Boundary terms in a cluster bound for the infinite-U Hubbard model on a chain with triangles and four sites per cell at n = 1/2

Spin-½ electrons move on an infinite one-dimensional lattice with sites A, B, C and D in each cell, and the operators c are projected so that no site is doubly occupied. Each cell's bonds, with the far end's cell offset in brackets, are of four types:
  α: A–B
  β: A–C
  γ: A–D, A–D(1)
  δ: B–D, B–D(1)
Coordination numbers are 4 for A and D, 3 for B, and 1 for C.

  H = −Σ_bonds t T_ij,

with T_ij = Σ_σ (c†_iσ c_jσ + h.c.) and n_i = n_i↑ + n_i↓. Here t = −1. There are n = 1/2 electrons per site, or 2 per cell, and e is the ground-state energy per site.

Take the cluster A0 B0 C0 D0 B1 D1, with sites numbered 1 to 6 in that order. Sites are named by position, so B1 is site B of cell 1. Which equalities between the means of equivalent operators raise its lower bound on e most, starting from equal weights?

Bounds are rounded outwards (lower ones down, upper ones up). Gaps and percentages come from the printed numbers.

Averaging a ground state over the lattice's symmetries keeps its energy and gives equivalent terms equal means. So if a cluster operator h has the same total coefficient, for each type of term, as one cell of H − μ Σ n_i, then 4e − 2μ = ⟨h⟩, which is at least the lowest level λ of h over all sectors of particle number and Sᶻ. Each bound has its own best μ, and a cluster's means refer to a mixture of the lowest states of h with the right density. The cluster has the bonds α 12, β 13, γ 14 16, δ 24 26 56. Equal weights give
  h = (T_12 + T_13 + T_14 + T_16) + (2/3)(T_24 + T_26 + T_56) − μ[(n_1 + n_3) + 0.5(n_2 + n_4 + n_5 + n_6)],
and e ≥ −0.7906 at μ ≈ 0.24. The largest sector has 90 states. Some of the means that should agree are (uncertified)
  T_14 −0.441, T_16 −0.358;
  T_24 −0.672, T_26 −0.333, T_56 −0.864;
  n_2 0.641, n_5 0.492;
  n_4 0.583, n_6 0.526.

Upper bounds come from trial states. Uncorrelated sites, filled at random, have energy 0. A Fermi sea with one fixed spin direction on each site (a net spin of 0.25 per site) gives e ≤ −0.7170. Matrix-product states of bond dimension 16, 40 and 100 give e ≤ −0.7165, −0.7169 and −0.7170, the last with Sᶻ = 1 per cell. A gap is the distance from a lower bound to −0.7170, relative to the energy 0.7170 gained over the uncorrelated sites.

If operators F and G are equivalent in the lattice, a multiple of F − G may be added to h, and the best one forces ⟨F⟩ = ⟨G⟩. We write S_i for the spin at i. For the five types of operator whose means disagree most, among simple ones on up to three orbitals, imposing just the most violated relation gives
  T_26 − T_56, with mean 0.531: e ≥ −0.7629;
  n_5 T_26 − n_2 T_56, with mean 0.394: e ≥ −0.7688;
  n_2 n_6 − n_5 n_6, with mean 0.237: e ≥ −0.7725;
  T_34 − T_36, with mean 0.218: e ≥ −0.7891;
  n_1 T_26 − n_1 T_24, with mean 0.214: e ≥ −0.7799.
Each step below makes such trials and keeps the best, reoptimizing all coefficients. An arrow is a translation, and ~ another symmetry.
step | F | G | their sites | ⟨F⟩, ⟨G⟩ before | both after | lower bound | its rise as a share of the starting gap
1 | T_26 | T_56 | B0 D1 ~ B1 D1 | −0.333, −0.864 | −0.644 | −0.7629 | 38%
2 | T_24 | T_26 | B0 D0 ~ B0 D1 | −0.456, −0.644 | −0.572 | −0.7552 | 10%
3 | S_2·S_4 | S_5·S_6 | B0 D0 → B1 D1 | 0.068, 0.018 | 0.066 | −0.7552 | 0%
4 | n_5 | n_2 | B1 → B0 | 0.618, 0.603 | 0.603 | −0.7552 | 0%

Step 3 brings in operators that h did not contain. Rounded to three decimals, which removes steps 3 and 4, the final certificate, at μ = 0, adds to h
  0.667(T_26 − T_56) + 0.333(T_24 − T_26).
With 0, 1, 2, … electrons the lowest levels are about 0.00, −1.75, −3.021, −3.021, −3.021, −2.69, 0.00. The proved minimum gives e ≥ −3.0209/4 ≥ −0.7553. A separate certificate, not shown, has less rounded coefficients, and its own minimum over all particle numbers gives −0.7552.

Optimizing the weights of H's terms imposes 5 relations and gives −0.7552. Whole families, with S_ij = ½ c†_i σ c_j + h.c. (σ being the Pauli matrices), add next to nothing to that. The trials were of T_ij, n_i n_j, S_i·S_j, n_k T_ij, S_k·S_ij, n_k n_i n_j and n_k S_i·S_j, alone and in combination.

The gap 0.0382 of the best bound splits among the terms of H by the difference of their uncertified means:
term | coefficient per site | mean in the bound | in the best trial state | part of the gap
T_ij on α bonds | 0.25 | −0.411 | −0.450 | −0.010
T_ij on β bonds | 0.25 | −0.733 | −0.736 | −0.001
T_ij on γ bonds | 0.5 | −0.366 | −0.330 | 0.018
T_ij on δ bonds | 0.5 | −0.572 | −0.511 | 0.031

Result: −0.7552 ≤ e ≤ −0.7170, a gap of 5.3%. The lower bound comes from the separate certificate for step 4.